Lower bounds from smaller clusters, for p p p̄ K⁻ π⁻

Five point charges move in continuous three-dimensional space, with H = Σ pᵢ²/2mᵢ + Σᵢ<ⱼ qᵢqⱼ/rᵢⱼ and ħ = 1. Particles 1 to 5 are p, p, p̄, K⁻, π⁻, with charges +1, +1, −1, −1, −1 and masses 8.88, 8.88, 8.88, 4.672, 1.321 in muon masses, so that energies are in muonic hartree. Only Coulomb forces act, and nothing decays. E is the bottom of the spectrum, at zero total momentum, with identical particles symmetric in space. Labels such as 13 name groups of particles. Bound E by splitting H.

Bounds are rounded outwards (lower ones down, upper ones up). Gaps, and percentages of them, come from the printed numbers.

If H is split into pieces, E is at least the sum of their ground energies. An attraction −g/r with kinetic energy νk²/2, where the momentum k is conjugate to the separation, has the ground energy −g²/(2ν). An isolated pair has ν = 1/mᵢ + 1/mⱼ:
attracting pairs | g | ν | energy alone
13, 23 | 1 | 1/8.88 + 1/8.88 | −2.22
14, 24 | 1 | 1/8.88 + 1/4.672 | −1.531
15, 25 | 1 | 1/8.88 + 1/1.321 | −0.5750

Drop the repulsions (12, 34, 35, 45) and divide each particle's kinetic energy equally among its attractions. Rounded down, the pairs get ν₁₃ = ν₂₃ = 0.09384; ν₁₄ = ν₂₄ = 0.1445; ν₁₅ = ν₂₅ = 0.4160, so E ≥ −½[2 × 1/0.09384 + 2 × 1/0.1445 + 2 × 1/0.4160] ≥ −19.981. Better, particle 1 gives 0.73 to 13 and 0.27 to 14; 2 gives 0.73 to 23 and 0.27 to 24; 3 gives 0.5 to 13 and 0.5 to 23; 4 gives 0.5 to 14 and 0.5 to 24; 5 gives 0.5 to 15 and 0.5 to 25. Then ν₁₃ = ν₂₃ = 0.1385; ν₁₄ = ν₂₄ = 0.1374; ν₁₅ = ν₂₅ = 0.3785, and E ≥ −½[2 × 1/0.1385 + 2 × 1/0.1374 + 2 × 1/0.3785] ≥ −17.141.

At zero total momentum p₁ can be eliminated, and any combination Σcₙpₙ with cⱼ − cᵢ = 1 (and c₁ = 0) is conjugate to the separation of i and j. A semidefinite program picks
k₁₃ = 0.628p₂ + p₃ + 0.433p₄ + 0.456p₅, ν₁₃ = 0.1759
k₁₄ = 0.426p₂ + 0.294p₃ + p₄ + 0.308p₅, ν₁₄ = 0.213
k₁₅ = 0.099p₂ + 0.072p₃ + 0.071p₄ + p₅, ν₁₅ = 0.443
k₂₃ = −0.628p₂ + 0.372p₃ − 0.195p₄ − 0.172p₅, ν₂₃ = 0.1759
k₂₄ = −0.426p₂ − 0.132p₃ + 0.574p₄ − 0.118p₅, ν₂₄ = 0.213
k₂₅ = −0.099p₂ − 0.027p₃ − 0.027p₄ + 0.901p₅, ν₂₅ = 0.443
To three decimals, Σνk² is 0.225p₂² + 0.225p₃² + 0.325p₄² + 0.868p₅² + 0.225p₂·p₃ + 0.225p₂·p₄ + 0.225p₂·p₅ + 0.225p₃·p₄ + 0.225p₃·p₅ + 0.225p₄·p₅, and twice the kinetic energy is 0.225p₂² + 0.225p₃² + 0.327p₄² + 0.87p₅² + 0.225p₂·p₃ + 0.225p₂·p₄ + 0.225p₂·p₅ + 0.225p₃·p₄ + 0.225p₃·p₅ + 0.225p₄·p₅. Unrounded, the latter minus the former is positive semidefinite. So E ≥ −½[2 × 1/0.1759 + 2 × 1/0.213 + 2 × 1/0.443] ≥ −12.638.

A triple can also keep part of a repulsion. Each takes a positive part of the kinetic form, which fixes its three ν (rounded here, with their shares of the isolated values; the rest of each is spent in triples that lack that pair). Its energy is at least inf (hφ)/φ for its Hamiltonian h and any φ > 0 (Barta). Here log φ is a polynomial of 255 terms in compactified distances, and Bernstein expansions verify the infimum. With optimized shares:
134 (and likewise 234): potential −0.36/r₁₃ − 0.45/r₁₄ + 0.5/r₃₄, with ν₁₃ = 0.07978 (35%), ν₁₄ = 0.12465 (38%), ν₃₄ = 0.00532 (1.6%). Its pair 13 alone would have −0.8122, and the triple is above −0.8211.
135 (and likewise 235): potential −0.19/r₁₃ − 0.51/r₁₅ + 0.5/r₃₅, with ν₁₃ = 0.03820 (17%), ν₁₅ = 0.27450 (32%), ν₃₅ = 0.10789 (12%). Its pair 15 alone would have −0.4738, and the triple is above −0.4842.
145 (and likewise 245): potential −0.21/r₁₄ − 0.46/r₁₅ + 0.5/r₄₅, with ν₁₄ = 0.05243 (16%), ν₁₅ = 0.25158 (29%), ν₄₅ = 0.08584 (8.8%). Its pair 14 alone would have −0.4206, and the triple is above −0.4235.
123: potential −0.45/r₁₃ − 0.45/r₂₃ + 0.55/r₁₂, with ν₁₃ = 0.09770 (43%), ν₂₃ = 0.09770 (43%), ν₁₂ = 0.00009 (0.040%). Its pair 13 alone would have −1.036, and the triple is above −1.0443.
124: potential −0.34/r₁₄ − 0.34/r₂₄ + 0.41/r₁₂, with ν₁₄ = 0.1148 (35%), ν₂₄ = 0.1148 (35%), ν₁₂ = 0.0005 (0.22%). Its pair 14 alone would have −0.5035, and the triple is above −0.5106.
125: potential −0.03/r₁₅ − 0.03/r₂₅ + 0.04/r₁₂, with ν₁₅ = 0.02162 (2.5%), ν₂₅ = 0.02162 (2.5%), ν₁₂ < 0.00001. Its pair 15 alone would have −0.0208, and the triple is above −0.0209.
So E ≥ −2 × 0.8211 − 2 × 0.4842 − 2 × 0.4235 − 1.0443 − 0.5106 − 0.0209 ≥ −5.034.

From above, 300 correlated Gaussians give E ≤ −3.876, in ball arithmetic. Relative to that energy:
pieces | E ≥ | gap | seconds
pairs, equal shares | −19.981 | 416% | –
pairs, tuned shares | −17.141 | 342% | –
pairs, mixed momenta | −12.638 | 226% | 0.04
triples | −5.034 | 30% | 170
Thus −5.034 ≤ E ≤ −3.876, from the row for triples. Triples close 87% of the gap that pairs leave.

The rest is uncertified. The triples' own trial energies add up to −4.978, so up to about 4.8% of their gap comes from bounding them, and the rest from the splitting. With the repulsions dropped, the best triples would give about −12.2. In the Gaussian state the repulsion is 1.70 (12), 1.62 (34), 0.0160 (35) and 0.0160 (45), or 38% of the pairs' gap of 8.762. Each triple's mean in that state exceeds its bound. The last column is the loss, relative to |E|, of the best splitting without that triple and its copies.
triple | mean | excess, over all copies | loss without it
134 (×2) | −0.6552 | 0.3318 | 42%
135 (×2) | −0.3670 | 0.2344 | 11%
145 (×2) | −0.3036 | 0.2398 | 9.8%
123 | −0.9275 | 0.1168 | 22%
124 | −0.3644 | 0.1462 | 11%
125 | 0.0674 | 0.0883 | under 0.5%

The relaxations' optimal ⟨1/r⟩, beside the Gaussian state's:
pairs | coupling | pairs' optimum | triples' optimum | Gaussians
12 | +1 | dropped | 0.51 | 1.70
13, 23 | −1 | 5.69 | 2.6 | 3.17
14, 24 | −1 | 4.69 | 1.8 | 2.37
15, 25 | −1 | 2.26 | 1.0 | 0.0160
34 | +1 | dropped | 0.25 | 1.62
35 | +1 | dropped | 0.12 | 0.0160
45 | +1 | dropped | not resolved | 0.0160